Bounds along a uniform stretch of LiH₂³⁺ (isosceles triangle with apex angle 90°)

Two electrons move in the continuum around fixed nuclei: Li and H(2) are each a distance R from H(1), at an angle of 90°. In atomic units Ĥ = h₁ + h₂ + 1/r₁₂ + 6.1213…/R, with h = −∇²/2 − 3/r_Li − 1/r_H(1) − 1/r_H(2), and the last term of Ĥ is the Coulomb energy among the centres. The point group is Cs, with Li at (0.45, 0, 0)R, H(1) at (−0.45, −0.45, 0)R and H(2) at (−0.89, 0.45, 0)R. Enclose the lowest singlet and triplet at R = 0.8, 1.25 and 2.5, and the two-electron levels between those sizes.

Bounds are rounded outwards (lower ones down, upper ones up), with a²L rounded down and the tangents' coefficients up. Gaps come from the printed numbers.

Certified lower bounds on the lowest few levels of h are:

R | 1a′ | 2a′ | 3a′ | 1a″
0.8 | −6.714 | −3.503 | −2.728 | −2.558
1.25 | −5.894 | −3.145 | −2.424 | −2.255
2.5 | −5.186 | −2.230 | −1.838 | −1.781

The electrons' repulsion is positive, so filling those levels gives a lower bound, called bare. Bazley's bound restores part of the repulsion, by the Cauchy–Schwarz inequality 1/r₁₂ ≥ (Q r₁₂ Q)⁻¹ on a set Q of orbital pairs. Correlated Gaussians give the upper bound. If that lies below Bazley's bound ρ on the next level of the same symmetry (or a later one, if several are treated together), their residual, weighted by the inverse kinetic energy, gives a third lower bound (Temple and Lehmann). The lowest singlet has no node and so is totally symmetric, while for other spins the lower bounds are taken over every symmetry and Gaussians are tried in the likeliest. The leading configurations' weights are uncertified. These first tables omit the Coulomb energy among the centres, and give in brackets the gap to the upper bound as a share of the trial function's mean electron repulsion W.

R | lowest singlet found | W | bare | Bazley | ρ | best enclosure
0.8 | ¹A′ (1a′)² 97% | 1.581 | −13.428 | −11.815 (7.0%) | −9.127 | [−11.7049517, −11.7049248] (0.0017%)
1.25 | ¹A′ (1a′)² 96% | 1.531 | −11.788 | −10.211 (7.8%) | −8.213 | [−10.0919029, −10.0918833] (0.0013%)
2.5 | ¹A′ (1a′)² 96% | 1.564 | −10.372 | −8.799 (9.5%) | −6.919 | [−8.6511899, −8.6511733] (0.0011%)

R | lowest triplet found | W | bare | Bazley | ρ | best enclosure
0.8 | ³A′ 1a′ 2a′ 98% | 0.826 | −10.217 | −9.369 (1.9%) | −8.642 | [−9.353595, −9.353218] (0.046%)
1.25 | ³A′ 1a′ 2a′ 98% | 0.669 | −9.039 | −8.347 (1.6%) | −7.635 | [−8.336881, −8.336606] (0.041%)
2.5 | ³A′ 1a′ 2a′ 94%, 1a′ 5a′ 3% | 0.436 | −7.416 | −6.942 (1.8%) | −6.559 | [−6.934446, −6.934163] (0.065%)

R | triplet − singlet with Bazley's bounds | with the best
0.8 | [2.3359248, 2.461782] | [2.3513298, 2.3517337]
1.25 | [1.7448833, 1.874394] | [1.7550023, 1.7552969]
2.5 | [1.7091733, 1.864837] | [1.7167273, 1.7170269]

Scaling lengths by R turns R²Ĥ into a kinetic energy plus R times a fixed potential, so for the total energy R²E is concave. At each size a, adding the centres' unrounded energy gives totals L ≤ E ≤ U. Chords of a²L bound R²E from below, and the trial function, of kinetic energy T, gives the tangent a²T + a(U − T)R from above. U is raised by 0.0001, which covers the rounding of T for R ≥ a/2.

a | singlet [L, U] | T | a²L | tangent | halfway to the next size
0.8 | [−4.0534, −4.0531] | 7.4657 | −2.5942 | 4.7781 − 9.2150R | E(1.025) ∈ [−5.10, −4.44]
1.25 | [−5.1949, −5.1947] | 7.1381 | −8.1171 | 11.1533 − 15.4160R | E(1.875) ∈ [−6.7, −5.0]
2.5 | [−6.2027, −6.2025] | 7.2613 | −38.7669 | 45.3832 − 33.6595R | —

a | triplet [L, U] | T | a²L | tangent | halfway to the next size
0.8 | [−1.7020, −1.7014] | 7.0596 | −1.0893 | 4.5182 − 7.0088R | E(1.025) ∈ [−3.08, −2.56]
1.25 | [−3.4399, −3.4394] | 6.1014 | −5.3749 | 9.5335 − 11.9260R | E(1.875) ∈ [−4.8, −3.6]
2.5 | [−4.4860, −4.4855] | 5.1969 | −28.0375 | 32.4807 − 24.2060R | —